Densest packings on the edge-centred cubic lattice that avoid given separations

The infinite edge-centred cubic lattice consists of the integer points (x, y, z) with no odd coordinate (type A) or one (type B), with metric R² = x² + y² + z². Each site has an occupation n = 0 or 1. Pairs fall into symmetry classes, and no two particles may form a pair of an excluded class.

class | R² | example | pairs per site
1 | 1 | (0,0,0) to (1,0,0), A–B | 3/2
2 | 2 | (1,0,0) to (0,1,0), B–B | 3
3 | 4 | (0,1,0) to (2,1,0), B–B, no site at its midpoint | 3/2
3′ | 4 | (0,0,0) to (2,0,0), A–A | 3/4
3″ | 4 | (−1,0,0) to (1,0,0), B–B, a site at its midpoint | 3/4
4 | 5 | (0,0,0) to (2,1,0), A–B | 6
5 | 6 | (2,1,0) to (0,0,1), B–B | 6
6 | 8 | (−1,0,0) to (1,2,0), B–B, a site at its midpoint | 3

Bound the greatest density θ of this hard-core gas, over all configurations, when the excluded classes are {1, 2, 3, 3′, 3″}, {1, 2, 3, 3′, 3″, 4}, {1, 2, 3, 3′, 3″, 4, 5} or {1, 2, 3, 3′, 3″, 4, 5, 6}.

An inequality that holds in every state of a small cluster can be averaged over all the cluster's symmetry images. That makes it a linear constraint on θ = ⟨n⟩ in any configuration, periodic or not. Below, a, b, c, … are the values on a cluster's sites, in order, and brackets give the classes of their pairs. In terms of the densities on each type of site, θ = (θ_A + 3θ_B)/4.

Excluding {1, 2, 3, 3′, 3″}.
On the centred octahedron a (0,0,−1), b (0,−1,0), c (−1,0,0), d (0,0,0), e (1,0,0), f (0,1,0), g (0,0,1) [types BBBABBB; all pairs excluded], only one particle fits, so 1 − θ_A − 6θ_B ≥ 0. Hence θ ≤ 1/4.
On the 8-site cluster a (0,0,−1), b (−1,0,0), c (0,0,0), d (1,0,0), e (0,1,0), f (2,1,0), g (0,2,0), k (0,0,1) [types BBABBBAB], add these lines, whose means follow the arrows:
  −(c + g) → −2θ_A
  2f − (a + b + d + e + k) → −3θ_B
  ag + bg + dg + gk − 2(cf + fg) → 0, in a further class 4, with R² = 5
Over 21 allowed states the least sum is −1, so 1 − 2θ_A − 3θ_B ≥ 0. With the constraints so far, θ ≤ 1/6.
With particles only where 2x − y + z ≡ 0 mod 6 (12-site cell, space group C2/m), θ = 1/6 is attained.

Excluding {1, 2, 3, 3′, 3″, 4}.
On a cluster of 23 sites, optimized weights (not listed), checked on all 250 allowed states, give 2 − 4θ_A − 11θ_B ≥ 0. With the constraints so far, θ ≤ 7/52.
With particles only at (0,1,0), with periods (2,2,0), (2,0,2), (0,2,2) (8-site cell, space group I4/mmm), θ = 1/8, which is 1/104 short.

Excluding {1, 2, 3, 3′, 3″, 4, 5}.
On a (0,0,0), b (1,0,0), c (2,0,0), d (0,1,0), e (2,1,0), f (1,2,0), g (0,0,1), k (2,0,1) [types ABABBBBB; all pairs excluded], only one particle fits, so 1 − 2θ_A − 6θ_B ≥ 0. With the constraints so far, θ ≤ 1/8.
With the same packing, θ = 1/8 is attained.

Excluding {1, 2, 3, 3′, 3″, 4, 5, 6}. The bound θ ≤ 1/8 still holds.
With particles only where x + y + z ≡ 0 mod 4 (8-site cell, space group Fm-3m), θ = 1/8 is attained.

excluded classes | sites in the largest cluster that the bound uses | upper bound | packing's density | gap relative to that density
{1, 2, 3, 3′, 3″} | 8 | 1/6 | 1/6 | 0
{1, 2, 3, 3′, 3″, 4} | 23 | 7/52 | 1/8 | 7.7%
{1, 2, 3, 3′, 3″, 4, 5} | 8 | 1/8 | 1/8 | 0
{1, 2, 3, 3′, 3″, 4, 5, 6} | 8 | 1/8 | 1/8 | 0